Checking a proposed bound for the Majorana–Hubbard model on a graph of eight sites and twelve bonds

The γᵢ are Hermitian, with γᵢγⱼ + γⱼγᵢ = 2δᵢⱼ, and act on 16 states, of both fermion parities. A string is a Hermitian product such as iγ₁γ₂, and squares to 1. A bound on the lowest eigenvalue E₀ is claimed by adding the numbered lines. Is the proof sound, and is the claim true?
  (a) H = iγ₁γ₂ + iγ₁γ₃ + iγ₂γ₃ − iγ₂γ₄ + iγ₃γ₄ − iγ₃γ₅ + iγ₃γ₆ + iγ₄γ₆ − iγ₅γ₆ − iγ₅γ₇ − iγ₅γ₈ + iγ₆γ₈ + 2γ₄γ₅γ₆γ₇
    (1) iγ₁γ₂ + iγ₁γ₃ + iγ₂γ₃ ≥ −√3, as these anticommute
    (2) −iγ₂γ₄ + iγ₃γ₄ + iγ₄γ₆ ≥ −√3, as these anticommute
    (3) −iγ₃γ₅ − iγ₅γ₆ − iγ₅γ₇ ≥ −√3, as these anticommute
    (4) iγ₃γ₆ + 2γ₄γ₅γ₆γ₇ + iγ₆γ₈ ≥ −√6, as these anticommute
    Claim: E₀ ≥ −3√3 − √6
  (b) H = iγ₁γ₂ + iγ₁γ₃ − 2iγ₂γ₃ − 2iγ₂γ₄ − 2iγ₃γ₄ − 2iγ₃γ₅ + iγ₃γ₆ − 2iγ₄γ₆ − iγ₅γ₆ − 2iγ₅γ₇ − 2iγ₅γ₈ + iγ₆γ₈ + 2γ₃γ₄γ₅γ₈
    (1) −2iγ₃γ₄ − 2iγ₅γ₈ + 2γ₃γ₄γ₅γ₈ ≥ −2, as the strings commute, and their product keeps the three terms from all being negative
    (2) iγ₁γ₂ − 2iγ₂γ₃ − 2iγ₂γ₄ ≥ −3, as these anticommute
    (3) iγ₁γ₃ ≥ −1
    (4) −2iγ₃γ₅ − iγ₅γ₆ − 2iγ₅γ₇ ≥ −3, as these anticommute
    (5) iγ₃γ₆ − 2iγ₄γ₆ + iγ₆γ₈ ≥ −√6, as these anticommute
    Claim: E₀ ≥ −9 − √6

Proved bounds are rounded outwards (lower ones down, upper ones up). Percentages come from the rounded numbers as printed.

(a) Line by line:
(1) (iγ₁γ₂ + iγ₁γ₃ + iγ₂γ₃)² = 3, so the minimum is −√3.
(2) (−iγ₂γ₄ + iγ₃γ₄ + iγ₄γ₆)² = 3, so the minimum is −√3.
(3) (−iγ₃γ₅ − iγ₅γ₆ − iγ₅γ₇)² = 3, so the minimum is −√3.
(4) (iγ₃γ₆ + 2γ₄γ₅γ₆γ₇ + iγ₆γ₈)² = 6, so the minimum is −√6.
The left sides add up to H − (−iγ₅γ₈), not to H. With the missing term bounded by its size, the argument proves only E₀ ≥ −√3 − √3 − √3 − √6 − 1 = −1 − 3√3 − √6 ≥ −8.6457, against the claimed −3√3 − √6 ≈ −7.6456.

For an upper bound, start from the state with iγ₁γ₃ = iγ₆γ₈ = −1, iγ₂γ₄ = iγ₅γ₇ = 1. With c = cos θ and s = sin θ, U = exp(iθG/2) has U†PU = cP + i·sPG if P anticommutes with G. Apply U in turn for
  G = iγ₂γ₆, c₁ = 3/5, s₁ = 4/5
  G = iγ₂γ₃, c₂ = 21/29, s₂ = −20/29
  G = iγ₃γ₈, c₃ = 4/5, s₃ = 3/5
  G = iγ₆γ₇, c₄ = 12/13, s₄ = −5/13
Only products of the fixed strings have nonzero means in the starting state, so ⟨iγ₁γ₂⟩ = s₂ = −20/29, ⟨iγ₁γ₃⟩ = −c₂c₃ = −84/145, ⟨iγ₂γ₃⟩ = −s₁c₂s₃ = −252/725, ⟨iγ₂γ₄⟩ = c₁c₂ = 63/145, ⟨iγ₃γ₄⟩ = c₁s₂c₃ = −48/145, ⟨iγ₃γ₅⟩ = ⟨iγ₅γ₈⟩ = 0, ⟨iγ₃γ₆⟩ = −c₁s₃c₄ = −108/325, ⟨iγ₄γ₆⟩ = −s₁c₄ = −48/65, ⟨iγ₅γ₆⟩ = −s₄ = 5/13, ⟨iγ₅γ₇⟩ = c₄ = 12/13, ⟨iγ₆γ₈⟩ = −c₁c₃c₄ = −144/325, ⟨γ₄γ₅γ₆γ₇⟩ = −s₁ = −4/5. This gives ⟨H⟩ = −20/29 − 84/145 − 252/725 − 63/145 − 48/145 − 108/325 − 48/65 − 5/13 − 12/13 − 144/325 + 2·(−4/5) ≤ −6.8036. That does not contradict the claim.

On any set of mutually anticommuting strings P, Σ⟨P⟩² ≤ 1, because the operator Σ⟨P⟩P has the mean Σ⟨P⟩² and squares to that same number. These inequalities can be added with weights. The weighted sets
  3 × {iγ₁γ₂, iγ₁γ₃, iγ₂γ₃}
  1 × {iγ₁γ₂, iγ₂γ₃, iγ₂γ₄}
  2 × {iγ₁γ₃, iγ₂γ₃, iγ₃γ₄, iγ₃γ₅, iγ₃γ₆}
  4 × {iγ₂γ₄, iγ₃γ₄, γ₄γ₅γ₆γ₇}
  1 × {iγ₃γ₄, iγ₃γ₅, iγ₃γ₆, γ₄γ₅γ₆γ₇}
  4 × {iγ₃γ₅, iγ₅γ₆, iγ₅γ₇, iγ₅γ₈}
  4 × {iγ₃γ₆, iγ₄γ₆, iγ₅γ₆, iγ₆γ₈}
  2 × {iγ₅γ₈, iγ₆γ₈, γ₄γ₅γ₆γ₇}
add up to 4⟨iγ₁γ₂⟩² + 5⟨iγ₁γ₃⟩² + 6⟨iγ₂γ₃⟩² + 5⟨iγ₂γ₄⟩² + 7⟨iγ₃γ₄⟩² + 7⟨iγ₃γ₅⟩² + 7⟨iγ₃γ₆⟩² + 4⟨iγ₄γ₆⟩² + 8⟨iγ₅γ₆⟩² + 4⟨iγ₅γ₇⟩² + 6⟨iγ₅γ₈⟩² + 6⟨iγ₆γ₈⟩² + 7⟨γ₄γ₅γ₆γ₇⟩² ≤ 21. By Cauchy–Schwarz, with each squared coupling divided by its coefficient in that sum,
  ⟨H⟩² ≤ 21·(1/4 + 1/5 + 1/6 + 1/5 + 1/7 + 1/7 + 1/7 + 1/4 + 1/8 + 1/4 + 1/6 + 1/6 + 4/7) = 2331/40,
so E₀ ≥ −7.6339. The claim is true, though its proof was not sound.

Hence −7.6339 ≤ E₀ ≤ −6.8036, a gap of 12% of the trial energy's depth below the spectrum's mean (at 0). Numerically (uncertified) E₀ ≈ −7.0975, so the lower bound has 65% of the slack.

(b) Line by line:
(1) (−iγ₃γ₄)(−iγ₅γ₈) = −γ₃γ₄γ₅γ₈, so when the first two terms are negative the third is negative too. The least value is −6, not −2.
(2) (iγ₁γ₂ − 2iγ₂γ₃ − 2iγ₂γ₄)² = 9, so the minimum is −3.
(3) (iγ₁γ₃)² = 1, so the minimum is −1.
(4) (−2iγ₃γ₅ − iγ₅γ₆ − 2iγ₅γ₇)² = 9, so the minimum is −3.
(5) (iγ₃γ₆ − 2iγ₄γ₆ + iγ₆γ₈)² = 6, so the minimum is −√6.
The left sides add up to H. With line (1) corrected, the argument proves only E₀ ≥ −6 − 3 − 1 − 3 − √6 = −13 − √6 ≥ −15.4495, against the claimed −9 − √6 ≈ −11.4495.

For an upper bound, start from the state with iγ₁γ₂ = iγ₆γ₈ = −1, iγ₃γ₄ = iγ₅γ₇ = 1. Apply U in turn for
  G = iγ₇γ₈, c₁ = 3/5, s₁ = 4/5
  G = iγ₃γ₈, c₂ = 15/17, s₂ = 8/17
  G = iγ₃γ₆, c₃ = 12/13, s₃ = −5/13
  G = iγ₁γ₃, c₄ = 12/13, s₄ = 5/13
Then ⟨iγ₁γ₂⟩ = −c₄ = −12/13, ⟨iγ₁γ₃⟩ = ⟨iγ₂γ₄⟩ = 0, ⟨iγ₂γ₃⟩ = s₄ = 5/13, ⟨iγ₃γ₄⟩ = c₂c₃c₄ = 2160/2873, ⟨iγ₃γ₅⟩ = s₁s₂c₃c₄ = 4608/14365, ⟨iγ₃γ₆⟩ = −c₁s₂c₄ = −288/1105, ⟨iγ₄γ₆⟩ = −c₂s₃ = 75/221, ⟨iγ₅γ₆⟩ = −s₁s₂s₃ = 32/221, ⟨iγ₅γ₇⟩ = c₁ = 3/5, ⟨iγ₅γ₈⟩ = s₁c₂ = 12/17, ⟨iγ₆γ₈⟩ = −c₁c₂c₃ = −108/221, ⟨γ₃γ₄γ₅γ₈⟩ = −s₁c₃c₄ = −576/845. This gives ⟨H⟩ = −12/13 − 2·(5/13) − 2·(2160/2873) − 2·(4608/14365) − 288/1105 − 2·(75/221) − 32/221 − 2·(3/5) − 2·(12/17) − 108/221 + 2·(−576/845) ≤ −9.3854. That does not contradict the claim.

The weighted sets
  2 × {iγ₁γ₂, iγ₂γ₃, iγ₂γ₄}
  3 × {iγ₁γ₃, iγ₂γ₃, iγ₃γ₄, iγ₃γ₅, iγ₃γ₆}
  1 × {iγ₂γ₄, iγ₃γ₄, iγ₄γ₆}
  4 × {iγ₃γ₅, iγ₅γ₆, iγ₅γ₇, iγ₅γ₈}
  1 × {iγ₂γ₄, iγ₄γ₆, γ₃γ₄γ₅γ₈}
  3 × {iγ₃γ₆, iγ₄γ₆, iγ₅γ₆, iγ₆γ₈, γ₃γ₄γ₅γ₈}
add up to 2⟨iγ₁γ₂⟩² + 3⟨iγ₁γ₃⟩² + 5⟨iγ₂γ₃⟩² + 4⟨iγ₂γ₄⟩² + 4⟨iγ₃γ₄⟩² + 7⟨iγ₃γ₅⟩² + 6⟨iγ₃γ₆⟩² + 5⟨iγ₄γ₆⟩² + 7⟨iγ₅γ₆⟩² + 4⟨iγ₅γ₇⟩² + 4⟨iγ₅γ₈⟩² + 3⟨iγ₆γ₈⟩² + 4⟨γ₃γ₄γ₅γ₈⟩² ≤ 14. By Cauchy–Schwarz,
  ⟨H⟩² ≤ 14·(1/2 + 1/3 + 4/5 + 4/4 + 4/4 + 4/7 + 1/6 + 4/5 + 1/7 + 4/4 + 4/4 + 1/3 + 4/4) = 1816/15,
so E₀ ≥ −11.0031. The claim is true, though its proof was not sound.

Hence −11.0031 ≤ E₀ ≤ −9.3854, a gap of 17% of the trial energy's depth below the spectrum's mean (at 0). Numerically E₀ ≈ −9.9432, so the lower bound has 66% of the slack.